Three to six bosons with gravity and a Gaussian force in two dimensions: energy bounds

N bosons move in the two-dimensional continuum at zero total momentum, with H = Σpᵢ²/2m + Σv(rᵢⱼ) and
v(r) = −1/r + 5 exp(−(r/2)²).
Units are ħ = m = 1. Bound the ground-state energy E for N = 3 to 6, and decide which clusters are stable.

Bounds and ranges are rounded outwards (lower ends down, upper ends up), with pair levels rounded down, and ⟨h⟩ and its terms up. Percentages come from the printed numbers, and those after ≤ are rounded up.

Pair bounds. E is at least the number of pairs times the lowest level of h = −a∇² + v. Dropping each pair's overall motion gives a = 1/(N − 1); the Hall–Post identity Σ(pᵢ − pⱼ)² = NΣpᵢ² − (Σpᵢ)² drops nothing and gives a = 2/N. From above, exp(−Σrᵢⱼ²/2Ns) gives each pair ⟨h⟩ = a/2s − √(π/2)/√s + 5/(1 + 0.5s). Percentages are gaps to the best upper bound, relative to its size.

N = 3. With a = 0.5, E ≥ 3 × (−0.1054) = −0.3162 (19%); with a ≈ 0.6667, E ≥ 3 × (−0.0975) = −0.2925 (10%, 0.06 s). At s = 264, E ≤ 3 × (0.001263 − 0.039542) = −0.114837.

N = 4. With a ≈ 0.3333, E ≥ 6 × (−0.1161) = −0.6966 (30%); with a = 0.5, E ≥ 6 × (−0.1054) = −0.6324 (18%, 0.04 s). At s = 260, E ≤ 6 × (0.0009616 − 0.0395593) = −0.2315862.

N = 5. With a = 0.25, E ≥ 10 × (−0.1233) = −1.2330 (40%); with a = 0.4, E ≥ 10 × (−0.1114) = −1.1140 (26%, 0.03 s). At s = 257, E ≤ 10 × (0.0007783 − 0.0395695) = −0.3879120.

N = 6. With a = 0.2, E ≥ 15 × (−0.1286) = −1.9290 (53%); with a ≈ 0.3333, E ≥ 15 × (−0.1161) = −1.7415 (38%, 0.03 s). At s = 255, E ≤ 15 × (0.0006536 − 0.0395750) = −0.5838210.

Upper bounds from sums of K Gaussians exp(−Σcᵢⱼrᵢⱼ²), symmetrized as needed:
system | K | E ≤ | gap to the best lower bound | time
N = 3 | 4 | −0.2635 | 11% | 0.09 s
N = 3 | 12 | −0.2659 | 10% | 0.4 s
N = 3 | 32 | −0.2659 | 10% | 2.1 s
N = 4 | 4 | −0.4886 | 27% | 0.3 s
N = 4 | 10 | −0.5334 | 19% | 1.8 s
N = 4 | 24 | −0.5342 | 18% | 8.8 s
N = 5 | 2 | −0.6470 | 53% | 0.4 s
N = 5 | 6 | −0.8378 | 31% | 4.6 s
N = 5 | 14 | −0.8836 | 26% | 29 s
N = 6 | 2 | −0.931 | 64% | 5.5 s
N = 6 | 4 | −1.098 | 51% | 29 s
N = 6 | 7 | −1.264 | 38% | 99 s
The table's search for a single Gaussian ran to the edge of its range of sizes for N = 3, N = 4, N = 5 and N = 6, so those rows are left out. Temple's inequality is not used, as it needs ⟨H²⟩, which for this potential and these states diverges.

Uncertified moments, in h's lowest level / in the last trial state:
N | ⟨T⟩ | rms r | R: probability of r < R
3 | 0.08285 / 0.07763 | 8.638 / 9.667 | 4.9: 0.103 / 0.087; 7.7: 0.497 / 0.400; 13: 0.937 / 0.869
4 | 0.1621 / 0.1444 | 7.977 / 9.796 | 4.7: 0.097 / 0.074; 7.2: 0.496 / 0.334; 12: 0.944 / 0.796
5 | 0.2633 / 0.2165 | 7.547 / 10.08 | 4.6: 0.096 / 0.068; 6.9: 0.500 / 0.288; 11: 0.938 / 0.690
6 | 0.3848 / 0.2287 | 7.241 / 11.05 | 4.6: 0.104 / 0.067; 6.6: 0.486 / 0.225; 11: 0.959 / 0.618
Dividing ⟨h⟩'s excess by h's even-parity gap bounds the chance that a pair is outside that level: (−0.08863 + 0.0975)/0.0432 ≤ 21% for N = 3, (−0.08903 + 0.1054)/0.0386 ≤ 43% for N = 4 and (−0.08836 + 0.1114)/0.0346 ≤ 67% for N = 5; for the rest it gives 70% or more.

Results. Two particles have energy in [−0.086229, −0.086228]. For N = 3, −0.2925 ≤ E ≤ −0.2659: it is 0.179 to 0.207 below its lowest break-up threshold. For N = 4, −0.6324 ≤ E ≤ −0.5342: it is 0.24 to 0.37 below its lowest break-up threshold. For N = 5, −1.1140 ≤ E ≤ −0.8836: it is 0.25 to 0.58 below its lowest break-up threshold. For N = 6, −1.7415 ≤ E ≤ −1.264: it is 0.15 to 0.86 below its lowest break-up threshold.